Weighted Anderson clusters for the spin-1 Heisenberg asymmetric sawtooth chain

Each cell n ∈ ℤ has spins aₙ and bₙ of length 1 (ħ = 1), and

H = Σₙ [−aₙ·bₙ + 0.5 bₙ·aₙ₊₁ + 0.25 aₙ·aₙ₊₁].

Bound the ground-state energy per cell, e, by sharing each coupling among its copies in a finite cluster, equally and then optimally.

Gaps and percentage ranges come from the printed, rounded bounds, and the ranges are rounded outwards (lower ends down, upper ends up).

If the translates of K add up to H, then e is at least K's lowest level. All bounds are verified and rounded outwards. On the consecutive sites a₁, b₁, a₂, equal shares give

K = −a₁·b₁ + (1/2) b₁·a₂ + (1/4) a₁·a₂.

For total spin 1, with a₁ + b₁ of length 0, 1 or 2, the matrix is [[2, √3/6, 0], [√3/6, 5/8, √15/24], [0, √15/24, −17/8]]. The sectors of K begin at 0.25 for total spin 0 (1 multiplet), −2.135 for 1 (3), −√31/4 ≈ −1.392 for 2 (2) and −0.25 for 3 (1). The lowest is a root of 32λ³ − 16λ² − 142λ + 81. So e ≥ −2.135.

On the consecutive sites a₁, b₁, a₂, b₂, a₃ (written a₁…a₃), equal shares give

K = −(1/2) (a₁·b₁ + a₂·b₂) + (1/4) (b₁·a₂ + b₂·a₃) + (1/8) (a₁·a₂ + a₂·a₃).

The lowest sectors of K begin at −1.707 for total spin 0 (6 multiplets), −2.050 for 1 (15), −1.829 for 2 (15) and −1.463 for 3 (10). So e ≥ −2.050.

The lowest multiplet has ⟨a₁·b₁⟩ = 0.995 and ⟨a₂·b₂⟩ = 0.956; ⟨b₁·a₂⟩ = −1.41 and ⟨b₂·a₃⟩ = −1.63; ⟨a₁·a₂⟩ = −1.282 and ⟨a₂·a₃⟩ = −1.240. To first order, moving part of a positive coupling to a copy with a higher mean, or of a negative coupling to a copy with a lower mean, raises the level. Optimizing and rounding gives

K = −0.3 a₁·b₁ − 0.7 a₂·b₂ + 0.4 b₁·a₂ + 0.1 b₂·a₃ + 0.125 a₁·a₂ + 0.125 a₂·a₃.

The lowest sectors of K begin at −1.818 for total spin 0, −2.031 for 1, −1.826 for 2 and −1.495 for 3. So e ≥ −2.031.

Matrix-product states of bond dimension χ give e ≤ −1.880 (χ = 2), −1.938 (χ = 4), −1.950 (χ = 8), −1.953 (χ = 16) and −1.954 (χ = 32 to 48). For 8 of the 13 clusters tried, picked by their results, the table has the lower bound with equal shares, that level's total spin, and the bound with optimized shares. A gap is the distance to −1.954 as a fraction of |e| ≈ 1.954.

cluster | spins | states | equal shares | total spin | gap | optimized | gap | time
a₁b₁a₂ | 3 | 27 | −2.135 | 1 | 9.3% | −2.135 | 9.3% | 0.01 s
a₁…b₂ | 4 | 81 | −2.135 | 0 | 9.3% | −2.135 | 9.3% | 0.01 s
a₁…a₃ | 5 | 243 | −2.050 | 1 | 4.9% | −2.031 | 3.9% | 0.04 s
a₁…b₃ | 6 | 729 | −2.002 | 2 | 2.5% | −1.993 | 2.0% | 0.07 s
a₁…a₄ | 7 | 2187 | −2.022 | 1 | 3.5% | −1.991 | 1.9% | 0.2 s
a₁…b₄ | 8 | 6561 | −2.007 | 0 | 2.7% | −1.991 | 1.9% | 0.8 s
a₁…a₅ | 9 | 19683 | −2.006 | 1 | 2.7% | −1.979 | 1.3% | 2 s
b₁…b₅ | 9 | 19683 | −1.994 | 1 | 2.0% | −1.980 | 1.3% | 2 s

So −1.979 ≤ e ≤ −1.954. The lower bound comes from the row a₁…a₅, whose shares are listed below. Optimized, a₁…b₃ already beats the −1.994 of nine spins with equal shares. On a₁…a₄ optimizing gains 0.031. With the rest kept equal, reweighting aₙ·bₙ alone recovers 22% of the unrounded gain; bₙ·aₙ₊₁ alone, 62%; aₙ·aₙ₊₁ alone, 16%.

On a₁…a₅, the rounded shares below, listed from left to right, prove e ≥ −1.979. At the optimum, some state of the lowest level gives all copies of a term one mean. The means are uncertified.

term | copies' means at equal shares | new shares | common mean at the optimum | trial state
aₙ·bₙ | 1.00, 0.96, 0.96, 0.95 | −0.01, −0.26, −0.47, −0.26 | 0.965 | 0.959
bₙ·aₙ₊₁ | −1.42, −1.41, −1.43, −1.65 | 0.11, 0.21, 0.16, 0.02 | −1.445 | −1.428
aₙ·aₙ₊₁ | −1.30, −1.11, −1.13, −1.25 | 0.05, 0.11, 0.07, 0.02 | −1.162 | −1.127

The classical energy is −1.75, so fluctuations deepen it by 11.6 to 13.1%. Linear spin-wave theory gives −1.9333, above [−1.979, −1.954].

With coupling J on aₙ·aₙ₊₁, the cluster a₁…a₃ has these rounded best shares. The upper bounds use χ ≤ 16.

J | equal-share bound | shares of aₙ·bₙ | bₙ·aₙ₊₁ | aₙ·aₙ₊₁ | e ≥ | e ≤
0.125 | −1.895 | −0.35, −0.65 | 0.35, 0.15 | 0.0625, 0.0625 | −1.879 | −1.814
0.375 | −2.210 | −0.3, −0.7 | 0.4, 0.1 | 0.1875, 0.1875 | −2.187 | −2.095
0.5 | −2.372 | −0.3, −0.7 | 0.4, 0.1 | 0.25, 0.25 | −2.346 | −2.240
0.75 | −2.704 | −0.25, −0.75 | 0.5, 0 | 0.375, 0.375 | −2.671 | −2.538